42 + 2 unequal charges on the sphere S⁵ with the Gaussian core exp(−3r²)

44 classical particles lie on the unit sphere in ℝ⁶: 42 of kind A with charge q = 1 and 2 of kind B with charge q = 10. A pair at chord distance r has the energy qq′ times exp(−3r²). Enclose the lowest total energy E₀.

Bounds are rounded outwards (lower ones down, upper ones up). Unless stated otherwise, gaps come from the printed bounds, and shares of the gap are rounded so that they add up.

With t = x·y = 1 − r²/2, two unit charges have f(t) = exp(6t − 6). The zonal polynomials of S⁵ are P₁ = t, P₂ = (6t² − 1)/5, P₃ = (8t³ − 3t)/5, P₄ = (80t⁴ − 48t² + 3)/35, … By the addition theorem, Σ_ij z_i z_j P_k(t_ij) ≥ 0 for any weights z.

First take z = q. Then any h = Σ c_k P_k ≤ f with c₁, c₂, … ≥ 0 gives E₀ ≥ [3844c₀ − 242h(1)]/2, as Σq = 62 and Σq² = 242. That is the Delsarte–Yudin problem for M = 1922/121 ≈ 15.884 equal particles. If their low multipoles vanished, a particle's partners would have Σ t^j = M⟨t^j⟩ − 1, with the uniform average ⟨t^j⟩, that is −1, 1.6474, −1, −0.0072, … The best h of degree m touches f at the nodes t of their Gauss or Radau rule, with weights w, and proves 121 Σ w f. The table uses the unrounded t and w.
m | t (w) | f(t) | lower bound
1 | −0.067 (14.88) | 0.001656 | 2.9
2 | −1 (1.62), 0.047 (13.27) | 6.144×10⁻⁶, 0.003279 | 5.26
3 | −0.671 (3.35), 0.109 (11.53) | 4.415×10⁻⁵, 0.004754 | 6.65

A single h touches f at the same t for all pairs, whatever their charges. Instead give pairs of the kinds a and b their own h_ab = c_ab + Σ G_k[a, b] P_k ≤ f. If the matrices G_k are positive semidefinite, each multipole term T_k = ½ Σ_ij q_i q_j G_k[a_i, a_j] P_k(t_ij) is nonnegative, and E is a constant plus Σ_pairs qq′(f − h_ab) + Σ T_k. A certificate of degree 4, checked in interval arithmetic, is
h_AA = 0.017842 + 0.06823 P₁ + 0.10553 P₂ + 0.09922 P₃ + 0.04408 P₄
h_AB = 0.00915 + 0.02911 P₁ + 0.03388 P₂ + 0.01737 P₃ − 0.00243 P₄
h_BB = 0.004456 + 0.01242 P₁ + 0.01088 P₂ + 0.00305 P₃ + 0.00014 P₄
The G_k pass an exact positivity test, with determinants 2.5×10⁻⁸, 3.1×10⁻⁷, 9.0×10⁻⁷, 2.7×10⁻⁷. The constant is qq′c_ab for each pair, less ½q² Σ_k G_k[a, a] for each particle:
E₀ ≥ 861 × 0.017842 + 840 × 0.00915 + 100 × 0.004456 − 21 × 0.31706 − 100 × 0.02649 = 14.186302.

Semidefinite programs give the best certificates. The middle columns are the dual optimum's nearest shell with at least 0.05 partners, as t (partners), and are uncertified.
degree | A around A | A around B | B around B | lower bound | seconds
1 | 0.002 (41) | −0.102 (42) | −0.205 (1) | 3.3 | 0.05
2 | 0.16 (35.31) | −0.003 (37.95) | −0.163 (1) | 6.76 | 0.06
4 | 0.399 (19.09) | 0.118 (29.89) | −0.1 (0.95) | 14.191 | 0.1
5 | 0.413 (17.76) | 0.14 (27.89) | −0.062 (1) | 14.649 | 0.1
6 | 0.413 (17.76) | 0.14 (27.89) | −0.062 (1) | 14.649 | 0.2
10 | 0.414 (17.73) | 0.138 (28.01) | −0.063 (1) | 14.649 | 0.3
18 | 0.414 (17.73) | 0.138 (28.01) | −0.063 (1) | 14.649 | 0.5

The best of 800 numerical descents has its nearest pairs in these ranges (up to four in a row).
pairs | t (partners) | energy of all such pairs
A around A | 0.56 to 0.36 (15.14), 0.29 to 0.23 (1.14), 0.14 to −0.68 (23.52), −0.83 to −0.96 (1.19) | 11.552
A around B | 0.19 to 0.08 (27), −0.4 (3), −0.56 to −0.64 (12) | 3.385
B around B | −0.05 (1) | 0.181
So 14.649 ≤ E₀ ≤ 15.118. Relative to the upper bound, the gap is 56% with a single h of degree 3, and with matrices 78% at degree 1, 55% at 2, 6.1% at 4, 3.1% at 5, 3.1% at 6, 3.1% at 10 and 3.1% at 18.

From unrounded values, the last gap comes from f − h on AA pairs (40%), T₅ (27%), T₄ (14%), T₃ (7%) and other terms, each no larger (12% in all). In the degree-18 certificate, the top eigenvectors of G₁, G₂, …, times the charges, weight a B 4.19, 3.06, 1.55, −0.32, −2.11 times as much as an A, against the charge ratio 10.